A lower bound worked in full for SiO₂, (4e, 4o)

The model geometry is linear, with these bond lengths in Å: each Si–O 1.52. H is the Coulomb Hamiltonian of 4 electrons in the 4 natural orbitals of a ¹Ag CASSCF/cc-pVDZ solution, with 13 inner orbitals (5 ag, 4 b₁u, 2 b₂u, 2 b₃u) kept full.

Orbitals (D2h labels; main atomic weights):
1 (b₂g), 2 (b₃g): nonbonding π; O 2p 97%
3 (b₂u), 4 (b₃u): π*(Si–O); Si 3p 66%, O 2p 25%

With E_pq = Σ_σ a†_pσ a_qσ, and leaving out the constant energy of the nuclei and inner orbitals, H = Σ h_pq E_pq + ½ Σ (pq|rs)(E_pq E_rs − δ_qr E_ps). The integrals below, rounded to whole millihartrees (mEh), define this finite model, whose lower bounds say nothing about the continuum. Those not related to them by permutation symmetry are zero.
h₁₁ = −1772, h₂₂ = −1772, h₃₃ = −1104, h₄₄ = −1104
(11|11) = 453, (22|22) = 453, (33|33) = 390, (44|44) = 390, (11|22) = 418, (11|33) = 372, (11|44) = 396, (22|33) = 396, (22|44) = 372, (33|44) = 362
(12|12) = 18, (13|13) = 8, (14|14) = 108, (23|23) = 108, (24|24) = 8, (34|34) = 14
(12|34) = 12, (13|24) = 8, (14|23) = 92

Enclose its lowest singlet energy E by a trial state and a certificate short enough to check.

Energy bounds are rounded outwards (lower ones down, upper ones up), and floors on eigenvalues and the certificate's constant are rounded down. Gaps come from the printed energies.

The determinant Φ with occupations |2200⟩ has E₀ = 2h₁₁ + 2h₂₂ + (11|11) + (22|22) + 4(11|22) − 2(12|12) = −4546. These orthogonal functions have its spin:
E₃₂E₄₁Φ, with squared norm 4 and coupling to Φ −2(13|24) + 4(14|23) = 352
E₃₂²Φ/2, with coupling to Φ (23|23) = 108, lies −2h₂₂ + 2h₃₃ − (22|22) + (33|33) − 4(11|22) + 4(11|33) + 2(12|12) − 2(13|13) = 1109 above it
E₄₁²Φ/2, with coupling to Φ (14|14) = 108
On Φ and these, H − E₀ has the lower triangle [0; 352, 5208; 108, 344, 1109; 108, 344, 0, 1109]. The coefficients 1, −0.06, −0.08, −0.08 give E ≤ −4546 − 37.2512/1.0272 ≤ −4582.26. Full CI, which is numerically exact, gives E ≤ −4583.312, so the correlation energy E₀ − E is 37.312 mEh.

On 4 electrons, H is a sum over pairs of K = (h + h′)/3 + v, where h and h′ act on the pair's two electrons and v is their repulsion. A singlet has on average 3 singlet and 3 triplet pairs. Each costs at least K's lowest eigenvalue for its spin (the D condition). The normalized pair 11 has 2×(−1772)/3 + 453 = −728.3, and 12 has (−1772 − 1772)/3 + 418 ± 18. Here are K's blocks, as rounded lower triangles, each with a floor on its eigenvalues that was proved by exact elimination.
Singlet 11, 22, 33, 44: [−728.3; 18.0, −728.3; 8.0, 108.0, −346.0; 108.0, 8.0, 14.0, −346.0] ≥ −770.7
Singlet 12, 34: [−745.3; 100.0, −360.0] ≥ −769.8
Singlet 13, 24: [−578.7; 104.0, −578.7] ≥ −682.7
Singlet 14, 23: [−454.7; 20.0, −454.7] ≥ −474.7
Triplet 12, 34: [−781.3; −84.0, −388.0] ≥ −798.6
Triplet 13, 24: [−594.7; −80.0, −594.7] ≥ −674.7
Triplet 14, 23: [−670.7; 4.0, −670.7] ≥ −674.7
So E ≥ −3×770.7 − 3×798.6 = −4707.9, a gap of 334% of the correlation energy.

Holes give the Q condition. The full shell has the Fock elements F₁₁ = −1772 + 453 + 2×418 − 18 + 2×372 − 8 + 2×396 − 108 = 919, F₂₂ = −1772 + 453 + 2×418 − 18 + 2×396 − 108 + 2×372 − 8 = 919, F₃₃ = −1104 + 390 + 2×372 − 8 + 2×396 − 108 + 2×362 − 14 = 1416 and F₄₄ = −1104 + 390 + 2×396 − 108 + 2×372 − 8 + 2×362 − 14 = 1416, and the energy tr(h + F) = −1082. Its 4 holes have −F for h and the same repulsion, and form 3 singlet and 3 triplet pairs.
Singlet 11, 22, 33, 44: [−159.7; 18.0, −159.7; 8.0, 108.0, −554.0; 108.0, 8.0, 14.0, −554.0] ≥ −592.2
Singlet 12, 34: [−176.7; 100.0, −568.0] ≥ −592.1
Singlet 13, 24: [−398.3; 104.0, −398.3] ≥ −502.4
Singlet 14, 23: [−274.3; 20.0, −274.3] ≥ −294.4
Triplet 12, 34: [−212.7; −84.0, −596.0] ≥ −613.7
Triplet 13, 24: [−414.3; −80.0, −414.3] ≥ −494.4
Triplet 14, 23: [−490.3; 4.0, −490.3] ≥ −494.4
So E ≥ −1082 − 3×592.2 − 3×613.7 = −4699.7, a gap of 312%.

Subtracting squares first does better. Let γ_pq = ⟨E_pq⟩ and Γ_pq,rs = Σ_στ ⟨a†_pσ a†_qτ a_sτ a_rσ⟩ = Γ_qp,sr = Γ_rs,pq in a real state, so that ⟨H⟩ = Σ h_pq γ_pq + ½ Σ (pr|qs) Γ_pq,rs. ‖B‖² is ⟨B†B⟩ summed over any spin components, P†_pq = a†_p↑a†_q↓ + a†_q↑a†_p↓ (one term if p = q), and σ_pq = a†_p σ a_q with Pauli's matrices.
s₁ = ‖E₁₄ + E₂₃ + 0.19E₃₂ + 0.19E₄₁‖² = 0.0361γ₁₁ + 0.0361γ₂₂ + γ₃₃ + γ₄₄ + 1.0361Γ₁₄,₄₁ + 1.0361Γ₂₃,₃₂ + 0.38Γ₁₁,₄₄ + 0.76Γ₁₂,₄₃ + 2.0722Γ₁₃,₄₂ + 0.38Γ₂₂,₃₃
s₂ = ‖P†₁₁ + P†₂₂ + 0.09P†₃₃ + 0.09P†₄₄‖² = 2.0162 − γ₁₁ − γ₂₂ − 0.0081γ₃₃ − 0.0081γ₄₄ + 0.5Γ₁₁,₁₁ + 0.5Γ₂₂,₂₂ + 0.00405Γ₃₃,₃₃ + 0.00405Γ₄₄,₄₄ + Γ₁₁,₂₂ + 0.09Γ₁₁,₃₃ + 0.09Γ₁₁,₄₄ + 0.09Γ₂₂,₃₃ + 0.09Γ₂₂,₄₄ + 0.0081Γ₃₃,₄₄
s₃ = ‖E₁₂ + E₂₁ + 0.95E₃₄ + 0.95E₄₃‖² = γ₁₁ + γ₂₂ + 0.9025γ₃₃ + 0.9025γ₄₄ + 2Γ₁₂,₂₁ + 1.805Γ₃₄,₄₃ + 2Γ₁₁,₂₂ + 3.8Γ₁₃,₂₄ + 3.8Γ₁₄,₂₃ + 1.805Γ₃₃,₄₄
s₄ = ‖E₁₄ − E₂₃ + 0.04E₃₂ − 0.04E₄₁‖² = 0.0016γ₁₁ + 0.0016γ₂₂ + γ₃₃ + γ₄₄ + 1.0016Γ₁₄,₄₁ + 1.0016Γ₂₃,₃₂ − 0.08Γ₁₁,₄₄ + 0.16Γ₁₂,₄₃ − 2.0032Γ₁₃,₄₂ − 0.08Γ₂₂,₃₃
s₅ = ‖E₁₃ + E₂₄ − 0.03E₃₁ − 0.03E₄₂‖² = 0.0009γ₁₁ + 0.0009γ₂₂ + γ₃₃ + γ₄₄ + 1.0009Γ₁₃,₃₁ + 1.0009Γ₂₄,₄₂ − 0.06Γ₁₁,₃₃ − 0.12Γ₁₂,₃₄ + 2.0018Γ₁₄,₃₂ − 0.06Γ₂₂,₄₄
s₆ = ‖σ₁₄ + σ₂₃ − 0.09σ₃₂ − 0.09σ₄₁‖² = 0.0243γ₁₁ + 0.0243γ₂₂ + 3γ₃₃ + 3γ₄₄ − 2.0162Γ₁₄,₁₄ − 1.0081Γ₁₄,₄₁ − 2.0162Γ₂₃,₂₃ − 1.0081Γ₂₃,₃₂ + 0.54Γ₁₁,₄₄ + 0.72Γ₁₂,₃₄ + 0.36Γ₁₂,₄₃ − 4.0324Γ₁₃,₂₄ − 2.0162Γ₁₃,₄₂ + 0.54Γ₂₂,₃₃
s₇ = ‖E₂₁ − E₁₂ + 0.94E₃₄ − 0.94E₄₃‖² = γ₁₁ + γ₂₂ + 0.8836γ₃₃ + 0.8836γ₄₄ + 2Γ₁₂,₂₁ + 1.7672Γ₃₄,₄₃ − 2Γ₁₁,₂₂ + 3.76Γ₁₃,₂₄ − 3.76Γ₁₄,₂₃ − 1.7672Γ₃₃,₄₄
s₈ = ‖P†₁₁ − P†₂₂ + 0.07P†₄₄ − 0.07P†₃₃‖² = 2.0098 − γ₁₁ − γ₂₂ − 0.0049γ₃₃ − 0.0049γ₄₄ + 0.5Γ₁₁,₁₁ + 0.5Γ₂₂,₂₂ + 0.00245Γ₃₃,₃₃ + 0.00245Γ₄₄,₄₄ − Γ₁₁,₂₂ − 0.07Γ₁₁,₃₃ + 0.07Γ₁₁,₄₄ + 0.07Γ₂₂,₃₃ − 0.07Γ₂₂,₄₄ − 0.0049Γ₃₃,₄₄

In ⟨H⟩ − 199.2s₁ − 78.7s₂ − 6s₃ − 80s₄ − 67s₅ − 31.1s₆ − 31s₇ − 11s₈, these coefficients change:
constant: −2.0162×78.7 − 2.0098×11 ≥ −180.79
γ₁₁: −1772 − 0.0361×199.2 + 78.7 − 6 − 0.0016×80 − 0.0009×67 − 0.0243×31.1 − 31 + 11 ≈ −1727.44
γ₂₂: −1772 − 0.0361×199.2 + 78.7 − 6 − 0.0016×80 − 0.0009×67 − 0.0243×31.1 − 31 + 11 ≈ −1727.44
γ₃₃: −1104 − 199.2 + 0.0081×78.7 − 0.9025×6 − 80 − 67 − 3×31.1 − 0.8836×31 + 0.0049×11 ≈ −1575.62
γ₄₄: −1104 − 199.2 + 0.0081×78.7 − 0.9025×6 − 80 − 67 − 3×31.1 − 0.8836×31 + 0.0049×11 ≈ −1575.62
Γ₁₁,₁₁: 226.5 − 0.5×78.7 − 0.5×11 = 181.65
Γ₁₂,₂₁: 18 − 2×6 − 2×31 = −56
Γ₁₃,₃₁: 8 − 1.0009×67 ≈ −59.06
Γ₁₄,₁₄: 396 + 2.0162×31.1 ≈ 458.7
Γ₁₄,₄₁: 108 − 1.0361×199.2 − 1.0016×80 + 1.0081×31.1 ≈ −147.17
Γ₂₂,₂₂: 226.5 − 0.5×78.7 − 0.5×11 = 181.65
Γ₂₃,₂₃: 396 + 2.0162×31.1 ≈ 458.7
Γ₂₃,₃₂: 108 − 1.0361×199.2 − 1.0016×80 + 1.0081×31.1 ≈ −147.17
Γ₂₄,₄₂: 8 − 1.0009×67 ≈ −59.06
Γ₃₃,₃₃: 195 − 0.00405×78.7 − 0.00245×11 ≈ 194.65
Γ₃₄,₄₃: 14 − 1.805×6 − 1.7672×31 ≈ −51.61
Γ₄₄,₄₄: 195 − 0.00405×78.7 − 0.00245×11 ≈ 194.65
Γ₁₁,₂₂: 18 − 78.7 − 2×6 + 2×31 + 11 = 0.3
Γ₁₁,₃₃: 8 − 0.09×78.7 + 0.06×67 + 0.07×11 ≈ 5.71
Γ₁₁,₄₄: 108 − 0.38×199.2 − 0.09×78.7 + 0.08×80 − 0.54×31.1 − 0.07×11 ≈ 14.06
Γ₁₂,₃₄: 16 + 0.12×67 − 0.72×31.1 ≈ 1.65
Γ₁₂,₄₃: 184 − 0.76×199.2 − 0.16×80 − 0.36×31.1 ≈ 8.61
Γ₁₃,₂₄: 24 − 3.8×6 + 4.0324×31.1 − 3.76×31 ≈ 10.05
Γ₁₃,₄₂: 184 − 2.0722×199.2 + 2.0032×80 + 2.0162×31.1 ≈ −5.82
Γ₁₄,₂₃: 24 − 3.8×6 + 3.76×31 = 117.76
Γ₁₄,₃₂: 16 − 2.0018×67 ≈ −118.12
Γ₂₂,₃₃: 108 − 0.38×199.2 − 0.09×78.7 + 0.08×80 − 0.54×31.1 − 0.07×11 ≈ 14.06
Γ₂₂,₄₄: 8 − 0.09×78.7 + 0.06×67 + 0.07×11 ≈ 5.71
Γ₃₃,₄₄: 14 − 0.0081×78.7 − 1.805×6 + 1.7672×31 + 0.0049×11 ≈ 57.37
Sharing each, unrounded, among its equal moments gives new integrals, and a new K.
Singlet 11, 22, 33, 44: [−788.32; 0.30, −788.32; 5.71, 14.06, −661.10; 14.06, 5.71, 57.37, −661.10] ≥ −790.12
Singlet 12, 34: [−789.62; 5.13, −740.02] ≥ −790.15
Singlet 13, 24: [−788.08; 2.11, −788.08] ≥ −790.19
Singlet 14, 23: [−789.48; −0.18, −789.48] ≥ −789.67
Triplet 12, 34: [−677.62; −3.48, −636.80] ≥ −677.92
Triplet 13, 24: [−669.96; 7.94, −669.96] ≥ −677.90
Triplet 14, 23: [−495.15; 117.94, −495.15] ≥ −613.09
So E ≥ −180.79 − 3×790.19 − 3×677.92 = −4585.12, a gap of 4.8%, and with the short trial state −4585.12 ≤ E ≤ −4582.26.

What each square buys, with the weights optimized afresh each time:
square | E ≥ with those up to it | E ≥ with all but it
s₁ | −4619.7 | −4679.0
s₂ | −4587.7 | −4615.9
s₃ | −4586.7 | −4585.9
s₄ | −4586.6 | −4586.6
s₅ | −4586.4 | −4586.2
s₆ | −4585.9 | −4586.0
s₇ | −4584.5 | −4585.9
s₈ | −4584.3 | −4584.5

A semidefinite program over all squares of aa, a†a† and a†a (DQG) certifies −4583.898 (a gap of 1.6%, in 0.03 s). Adding T1 and T2′, the sums of two squares of cubic operators whose three-electron terms cancel, gives −4583.448 (a gap of 0.36%, in 0.06 s).